Building a superpotential for the cubic soft-core Coulomb potential, one function at a time

In the continuum in three dimensions, H = −½∇² + V(r) in atomic units, with V(r) = −1/(r³ + 8000)^(1/3). Bound the lowest level E with ℓ = 0 and with ℓ = 1 by factorizing H. Errors are relative to the binding energy.

Bounds are rounded outwards (lower ones down, upper ones up). Errors come from the printed numbers, unless stated otherwise.

For ℓ = 0 and any φ(r), let A = d/dr − 1/r + φ. On reduced radial functions H = ½A†A + L, where L = V + ½(φ′ + 2φ/r − φ²), so E ≥ inf L (Barta), as A†A ≥ 0. If the solution of Au = 0 has a finite norm and energy, it gives the upper bound ⟨L⟩. Maximizing inf L is a convex problem. Of 27 candidate terms, each step adds the one that does best and can be rounded and proved in interval arithmetic, with near ties going to the shorter formula. A few of the others, picked by rank, are compared with it, using unrounded and uncertified optima. The tables give each step's bounds, L at a few radii, and the time to round and prove the lower bound. Errors are measured from the middle of the node count's interval.

1. Alone, r/(2500 + r²) leaves an error of 1.1%. Using r e^(−0.0004r²) instead would make it 1.1 times as large, and using r e^(−0.02r) instead would make it 2.2 times as large. With φ = 20r/(2500 + r²), L = −1/(8000 + r³)^(1/3) + 30/(2500 + r²) − 220r²/(2500 + r²)² ≥ −0.04013, tightest at r ≈ 14. Here u = r (2500 + r²)⁻¹⁰.
2. Adding r/√(100 + r²) removes 89% of the error. That gain would be 87% as large with r/(100 + r²), under 1% with 1/√r and under 1% with a constant. With φ = 23.63r/(2500 + r²) − 0.02613r/√(100 + r²), L = −0.039195/√(100 + r²) − 1/(8000 + r³)^(1/3) − 0.00034138845r²/(100 + r²) + 0.013065r²/(100 + r²)^(3/2) + 35.445/(2500 + r²) + 0.6174519r²/((2500 + r²)√(100 + r²)) − 302.81845r²/(2500 + r²)² ≥ −0.039742, tightest at r ≈ 0, 12 and 32.
3. Adding r e^(−0.05r) removes 53% of the error. That gain would be 50% as large with r e^(−0.0004r²), 7.6% with 1/(5 + r) and 6.9% with 1/r. With φ = 24.1r/(2500 + r²) − 0.047r/√(100 + r²) + 0.002164r e^(−0.05r), φ′ = −24.1(50 + r)(r − 50)/(2500 + r²)² − 4.7/(100 + r²)^(3/2) + 0.0001082(20 − r)e^(−0.05r) and L ≥ −0.039716, tightest at r ≈ 3.9 and 15.
4. Adding r/(100 + r²) removes 39% of the error. That gain would be 86% as large with r/√(400 + r²). With φ = 25.5r/(2500 + r²) − 0.073r/√(100 + r²) + 0.00344r e^(−0.05r) + 0.1036r/(100 + r²), φ′ = −25.5(50 + r)(r − 50)/(2500 + r²)² − 7.3/(100 + r²)^(3/2) + 0.000172(20 − r)e^(−0.05r) − 0.1036(10 + r)(r − 10)/(100 + r²)² and L ≥ −0.039707, tightest at r ≈ 5.9, 14 and 25.
5. Adding r e^(−0.0025r²) removes 65% of the error. That gain would be 68% as large with r/√(400 + r²). With φ = 30.5r/(2500 + r²) − 0.1055r/√(100 + r²) − 0.000564r e^(−0.05r) + 0.426r/(100 + r²) + 0.001524r e^(−0.0025r²), φ′ = −30.5(50 + r)(r − 50)/(2500 + r²)² − 10.55/(100 + r²)^(3/2) + 0.0000282(r − 20)e^(−0.05r) − 0.426(10 + r)(r − 10)/(100 + r²)² + 0.00000762(200 − r²)e^(−0.0025r²) and L ≥ −0.039698, tightest at r ≈ 6.9, 15 and 26.

A validated node count gives −0.03969317 < E < −0.03969316.
step | lower | error | upper | error | L(2) | L(7.5) | L(13) | L(19) | L(30) | time
1 | −0.04013 | 1.1% | −0.0396864 | 0.017% | −0.03814 | −0.03931 | −0.04009 | −0.03989 | −0.03888 | 30 ms
2 | −0.039742 | 0.12% | u ∉ L² | – | −0.039732 | −0.039687 | −0.039739 | −0.039630 | −0.039728 | 0.1 s
3 | −0.039716 | 0.058% | u ∉ L² | – | −0.039644 | −0.039667 | −0.039708 | −0.039698 | −0.039675 | 0.1 s
4 | −0.039707 | 0.035% | u ∉ L² | – | −0.039456 | −0.039700 | −0.039705 | −0.039693 | −0.039633 | 0.2 s
5 | −0.039698 | 0.012% | u ∉ L² | – | −0.0396520 | −0.0396972 | −0.0396968 | −0.0396933 | −0.0396700 | 0.4 s

Refitting without one term multiplies the final unrounded error by 13 (r/(2500 + r²)), 6.3 (r/√(100 + r²)), 1.2 (r e^(−0.05r)), 3.3 (r/(100 + r²)) and 2.8 (r e^(−0.0025r²)). At step 3 the dual optimum (uncertified), the lowest-energy distribution that these terms can't rule out, puts probabilities 0.2007, 0.7238 and 0.0755 at r ≈ 3.87, 14.5 and 27.3. Its ⟨r⟩ ≈ 13.3 and ⟨V⟩ ≈ −0.0450 compare with the true 13.5 and −0.0449.

For ℓ = 1, L = V + ½(φ′ + 4φ/r − φ²).

1. Alone, r/(2500 + r²) leaves an error of 0.55%. Using r e^(−0.0004r²) instead would make it 1.6 times as large, and using r e^(−0.02r) instead would make it 3.6 times as large. With φ = 19.8r/(2500 + r²), L = −1/(8000 + r³)^(1/3) + 49.5/(2500 + r²) − 215.82r²/(2500 + r²)² ≥ −0.0329, tightest at r ≈ 18. Here u = r² (2500 + r²)^(−9.9).
2. Adding r e^(−0.01r²) removes 60% of the error. That gain would be 99% as large with r/(100 + r²). With φ = 19.7r/(2500 + r²) − 0.00099r e^(−0.01r²), L = −0.002475e^(−0.01r²) + 0.0000099r²e^(−0.01r²) − 0.00000049005r²e^(−0.02r²) − 1/(8000 + r³)^(1/3) + 49.25/(2500 + r²) + 0.019503r²e^(−0.01r²)/(2500 + r²) − 213.745r²/(2500 + r²)² ≥ −0.032793, tightest at r ≈ 19. Here u = r² (2500 + r²)^(−9.85) exp(−0.0495e^(−0.01r²)).
3. Adding r/√(400 + r²) removes 57% of the error. That gain would be 97% as large with r/(400 + r²). With φ = 21.5r/(2500 + r²) − 0.00077r e^(−0.01r²) − 0.01842r/√(400 + r²), φ′ = −21.5(50 + r)(r − 50)/(2500 + r²)² + 0.0000154(r² − 50)e^(−0.01r²) − 7.368/(400 + r²)^(3/2) and L ≥ −0.032752, tightest at r ≈ 16 and 32.

A validated node count gives −0.032720952 < E < −0.032720951.
step | lower | error | upper | error | L(5) | L(12) | L(18) | L(25) | L(40) | time
1 | −0.0329 | 0.55% | −0.0327173 | 0.011% | −0.03098 | −0.03257 | −0.03290 | −0.03282 | −0.03251 | 30 ms
2 | −0.032793 | 0.22% | −0.03272059 | 0.0011% | −0.032667 | −0.032621 | −0.032787 | −0.032756 | −0.032370 | 90 ms
3 | −0.032752 | 0.095% | u ∉ L² | – | −0.032712 | −0.032712 | −0.032744 | −0.032700 | −0.032518 | 0.1 s

These factorizations alone put the excitation energy between 0.006934 and 0.006978.